Is there a bond in the 3pσ state of BH⁵⁺?

An electron in ℝ³ has H = −½Δ − 5/r_A − 1/r_B in atomic units, with A and B fixed R apart. In ξ = (r_A+r_B)/R and η = (r_B−r_A)/R, the level that becomes 3p in the united atom, 3pσ, has axial angular momentum m = 0, one node in ξ and one node in η. With its energy E(R), does W = E + 5/R have a well, or dip under its limit at infinite R?

Bounds are rounded outwards (lower ones down, upper ones up), with distances after "good to" rounded up. The percentage and the limit on t come from the printed numbers, and are rounded down.

2sσ and 3pσ never cross, so at large R they end at −25/8 (n = 2 on A) and −25/18 (n = 3 on A), 3pσ with parabolic numbers n₁ = 1, n₂ = 1. There W ≈ −25/18 + 4/R + 36/(25R³) (uncertified), which repels at long range through the charges 1 and 4 of the fragments.

With E = −2p²/R², 2r_Ar_B(H−E) is the sum of X = −∂(ξ²−1)∂ + p²(ξ²−1) − 6Rξ on ξ > 1 and Y = −∂(1−η²)∂ + p²(1−η²) − 4Rη on |η| < 1. X's second eigenvalue α and Y's second β grow with p and cancel at the level, so 3pσ lies above a trial energy exactly when α + β > 0 there. On Laguerre and Legendre series, X and Y are diagonal plus a sum of squares. Dropping the squares beyond a cut gives exact floors under α and β, and zeroing the coefficients beyond it gives ceilings. At R = 30, cuts at N Laguerre and L Legendre terms give:
N | L | W ≥ | W ≤ | above −25/18?
3 | 11 | −1.669 | −1.047 | undecided
3 | 13 | −1.470 | −1.169 | undecided
3 | 15 | −1.344 | −1.229 | yes
3 | 17 | −1.274 | −1.250 | yes
3 | 19 | −1.258 | −1.254 | yes
3 | 21 | −1.256 | −1.255 | yes

By the virial theorem the product RE falls as R grows, with slope −⟨−½Δ⟩. So a floor under E at R keeps W ≥ −25/18 inwards as far as (RE + 5)/(−25/18). From R = 30:
E(30) ≥ −1.43, so RW ≥ 30×(−1.43) + 5 = −37.9, good to 27.3.
E(27.3) ≥ −1.43, so RW ≥ 27.3×(−1.43) + 5 = −34.039, good to 24.6.
E(24.6) ≥ −1.43, so RW ≥ 24.6×(−1.43) + 5 = −30.178, good to 21.8.
E(21.8) ≥ −1.44, so RW ≥ 21.8×(−1.44) + 5 = −26.392, good to 19.1.
E(19.1) ≥ −1.45, so RW ≥ 19.1×(−1.45) + 5 = −22.695, good to 16.4.
E(16.4) ≥ −1.45, so RW ≥ 16.4×(−1.45) + 5 = −18.78, good to 13.6.
E(13.6) ≥ −1.47, so RW ≥ 13.6×(−1.47) + 5 = −14.992, good to 10.8.
E(10.8) ≥ −1.49, so RW ≥ 10.8×(−1.49) + 5 = −11.092, good to 8.
E(8) ≥ −1.52, so RW ≥ 8×(−1.52) + 5 = −7.16, good to 5.2.
E(5.2) ≥ −1.58, so RW ≥ 5.2×(−1.58) + 5 = −3.216, good to 2.4.
E(2.4) ≥ −1.75, so RW ≥ 2.4×(−1.75) + 5 = 0.8, which isn't negative.
These 11 steps (0.1 s) prove W ≥ −25/18 for all R ≤ 30. They exclude neither a well above −25/18 nor one beyond 30. The 4/R alone would allow steps of 4/(25/18) ≈ 2.88; the first is 2.7, and the shortest but the last 2.7.

At R = 30, E ≤ −1.4221 lies at least 0.0332 under −25/18, which is at least 19.9% of the repulsion 5/30. Multiplying both charges by t and dividing R by t multiplies E by t² and the repulsion by t³, so 3pσ would dip under its limit for t < 0.199.